Weighted clusters for the spin-1/2 XY model on a four-coordinated tetragonal net, J = (1, 0.5), Δ = 0

Spins 1/2 sit on an infinite four-coordinated tetragonal net. Its 3D cell has four sites (A1 to A4), and A4(0,0,1) is A4 shifted by (0,0,1) cells. Each cell's eight bonds form two symmetry classes:
class 1, J₁ = 1: A1–A4, A1–A4(0,0,1), A2–A3, A2–A3(0,0,1) (making chains)
class 2, J₂ = 0.5: A1–A2, A1–A3(0,−1,−1), A2–A4(1,0,1), A3–A4(1,1,0) (making chains)
H = Σ J (SˣᵢSˣⱼ + SʸᵢSʸⱼ + Δ SᶻᵢSᶻⱼ) counts each bond once, with Δ = 0 and ħ = 1. Bound the ground-state energy per site, e.

Bounds are rounded outwards (lower ones down, upper ones up). Unless stated otherwise, gaps and percentages come from the printed numbers.

Let t₁, t₂ be the means of ⟨SˣSˣ + SʸSʸ⟩ over each class and z₁, z₂ those of ⟨SᶻSᶻ⟩ over each class. Then e = t₁ + 0.5 t₂. One bond splits by its total Sᶻ, with levels −0.5, 0.5, 0 in class 1; −0.25, 0.25, 0 in class 2. Term by term, e ≥ −0.5 − 0.25 = −0.7500.

Any state bounds e from above. These repeat a unit along the given cell vectors, perhaps with commuting or disjoint gates on top, so that interval arithmetic can evaluate them on the infinite lattice.
optimized unit | repeated by | e ≤
eight unentangled spins | (1,1,0) (1,−1,−1) (0,0,1) | −0.375 + 10⁻⁶
eight spins with 16 commuting gates exp(−iθSᶻSᶻ), one a bond, in local axes | (1,1,0) (1,−1,−1) (0,0,1) | −0.4102
two 12-site clusters | (1,1,0) (1,−1,−1) (0,0,3) | −0.4031
one 16-site cluster joined by four 4-site gates | (1,1,0) (1,−1,−1) (0,0,2) | −0.4100

For Anderson's cluster bound, spread one cell's total couplings, 4 for t₁, 2 for t₂, 0 for z₁ and 0 for z₂, over the matching terms in a cluster, to make an operator W. Averaged over its symmetry copies, ⟨W⟩ = 4e in the ground state, so e ≥ λ/4 for its lowest eigenvalue λ. The weights can be tuned, and other terms added with weights that cancel over equivalent places, since neither changes that average. These are six of 50 clusters tried with tuned weights, each the best trade-off of bound and simplicity in its size range, except III, picked as a weaker contrast:
I, A1 with its four neighbours: A1, A4, A4(0,0,1), A2, A3(0,−1,−1)
II, a class-1 bond with its six neighbours: A1, A4, A1(0,0,−1), A4(0,0,1), A3(−1,−1,0), A3(0,−1,−1), A2, A2(−1,0,−1)
III, an octagon: A1, A2, A3, A1(0,1,1), A4(0,1,1), A3(−1,0,1), A2(−1,0,0), A4(0,0,1)
IV, a class-1 bond with its six neighbours and two further sites: A1, A4, A1(0,0,−1), A4(0,0,1), A3(−1,−1,0), A3(0,−1,−1), A2, A2(−1,0,−1), A1(0,0,1), A4(0,0,−1)
V, a class-2 bond with its six neighbours and four further sites: A1, A2, A3, A4(0,0,1), A4, A3(0,0,1), A3(0,−1,−1), A4(1,0,1), A1(0,0,1), A2(0,0,−1), A1(0,0,−1), A2(0,0,1)
VI, a class-2 bond with its six neighbours and six further sites: A1, A2, A3, A4(0,0,1), A4, A3(0,0,1), A3(0,−1,−1), A4(1,0,1), A1(0,0,1), A2(0,0,−1), A1(0,0,−1), A2(0,0,1), A2(−1,0,0), A1(0,1,1)

The table has certified lower bounds on e, with the number of free weights in brackets. The gap is from a row's best bound to the best trial state's energy, relative to that energy's magnitude, 0.4102.
cluster | sites | bonds by class | equal weights | tuned weights | added pair terms | added four-site terms | gap | seconds
I | 5 | 2+2 | −0.4678 | none free | none free | none free | 14% | <0.1
II | 8 | 3+4 | −0.4606 | −0.4486 (4) | −0.4474 (8) | −0.4473 (30) | 9.0% | 0.4
III | 8 | 4+4 | −0.5340 | none free | none free | none free | 30% | 0.1
IV | 10 | 5+4 | −0.4711 | −0.4432 (6) | −0.4411 (18) | not run | 7.5% | 1
V | 12 | 8+5 | −0.4614 | −0.4382 (10) | −0.4327 (30) | not run | 5.5% | 3
VI | 14 | 8+7 | −0.4541 | −0.4354 (12) | −0.4306 (42) | not run | 5.0% | 23
On VI, tuned weights close 43% of the gap from −0.4541 and added pair terms 11%. The 5 sites of I beat the 8 of III by 0.0662.

Number the sites of V from 1 to 12. Each row's terms share its weight evenly.
for | terms | equal weight | mean in a ground state of that W | tuned weight
t₁ | 1–4, 2–3 | 1 | −0.264 | 1.57
t₁ | 1–5, 2–6 | 1 | −0.264 | 1.57
t₁ | 3–10, 4–9 | 1 | −0.370 | 0.43
t₁ | 5–11, 6–12 | 1 | −0.370 | 0.43
t₂ | 1–2 | 0.4 | −0.234 | 1.78
t₂ | 1–7, 2–8 | 0.8 | −0.333 | 0.37
t₂ | 9–12, 10–11 | 0.8 | −0.274 | −0.15
z₁ | 1–4, 2–3 | 0 | −0.054 | 0.12
z₁ | 1–5, 2–6 | 0 | −0.054 | 0.12
z₁ | 3–10, 4–9 | 0 | −0.132 | −0.12
z₁ | 5–11, 6–12 | 0 | −0.132 | −0.12
z₂ | 1–2 | 0 | −0.030 | −0.89
z₂ | 1–7, 2–8 | 0 | −0.089 | 0.69
z₂ | 9–12, 10–11 | 0 | −0.070 | 0.2
Equal weights let t₁ be −0.370 on 5–11 but −0.264 on the equivalent 1–4. Tuning gives these two terms the weights 0.22 and 0.79, and both means become −0.305 in a mixture of the tuned W's lowest states. For total Sᶻ = 0, 1, 2, 3, 4, W's lowest levels are −1.7525, −1.7382, −1.6931, −1.6068, −1.4518, and no other sector goes below the least of them. With these rounded weights, interval Cholesky factorization proves W ≥ −1.7526, so e ≥ −0.4382.

That optimum still tells apart operators that the lattice makes equivalent. Added terms equalize the sets (a), (b) and (c) in turn, each the best of up to four tried, using five of the 20 further free weights.
set | added terms | mean just before its turn | weight
(a) | SˣSˣ + SʸSʸ on 1–12, 2–11 | −0.216 | 0.151
(a) | SˣSˣ + SʸSʸ on 7–9, 8–10 | −0.281 | −0.151
(b) | SˣSˣ + SʸSʸ on 1–9, 2–10 | 0.231 | −0.456
(b) | SˣSˣ + SʸSʸ on 1–11, 2–12 | 0.230 | −0.072
(b) | SˣSˣ + SʸSʸ on 3–6, 4–5 | 0.258 | 0.528
(c) | SˣSˣ + SʸSʸ on 1–3, 2–4 | 0.242 | −0.242
(c) | SˣSˣ + SʸSʸ on 5–7, 6–8 | 0.254 | 0.293
(c) | SˣSˣ + SʸSʸ on 5–10, 6–9 | 0.236 | −0.051
The 14 earlier weights are now 0.939, 3.176, −0.076, −0.039, 1.258, 0.818, −0.076, 1.072, −1.756, 0.233, 0.451, −0.308, 0.233, 0.075. With this rounding, W ≥ −1.7380, so e ≥ −0.4345, a gain of 0.0037. With unrounded weights, the three steps bring 31.2%, 54.3% and 14.5% of the gain. The table's −0.4327 comes from a separate certificate, with all 30 free weights tuned to seven decimals.

The best lower bound is the table's entry for VI with added pair terms, whose certificate isn't printed. So −0.4306 ≤ e ≤ −0.4102, which is 0.0352 to 0.0556 below the unentangled state's −0.375. Quantum Monte Carlo on 1440 sites at temperature 1/40 gives an uncertified −0.4149 ± 0.0001, 77% of the way from the lower bound to the upper.
uncertified mean | optimum of cluster VI | best trial state | difference × coefficient in e
t₁ | −0.3030 | −0.2885 | 0.0145
t₂ | −0.2551 | −0.2437 | 0.0057
z₁ | −0.0669 | −0.0558 | 0.0000
z₂ | −0.0301 | −0.0216 | 0.0000
The last column adds up to 0.0202, which differs from cluster VI's gap of 0.0204 owing to rounding.

Retuning cluster V, without added terms, at other values of Δ gives these bounds, beside its uncertified means:
Δ | e ≥ | t₁ | t₂ | z₁ | z₂
−0.6 | −0.3936 | −0.29 | −0.28 | −0.04 | −0.03
−0.4 | −0.4063 | −0.30 | −0.28 | −0.05 | −0.03
−0.2 | −0.4212 | −0.30 | −0.27 | −0.06 | −0.04
0.2 | −0.4573 | −0.31 | −0.26 | −0.08 | −0.04
0.4 | −0.4787 | −0.31 | −0.25 | −0.09 | −0.05
0.8 | −0.5321 | −0.30 | −0.22 | −0.12 | −0.07
Used as a trial state at another Δ, the original ground state has energy e + (z₁ + 0.5 z₂)(Δ), which can't be below that row's bound. Since e ≤ −0.4102, Δ = 0.8 gives z₁ + 0.5 z₂ ≥ (−0.5321 + 0.4102)/0.8 ≥ −0.153 and Δ = −0.6 gives z₁ + 0.5 z₂ ≤ (−0.3936 + 0.4102)/(−0.6) ≤ −0.027.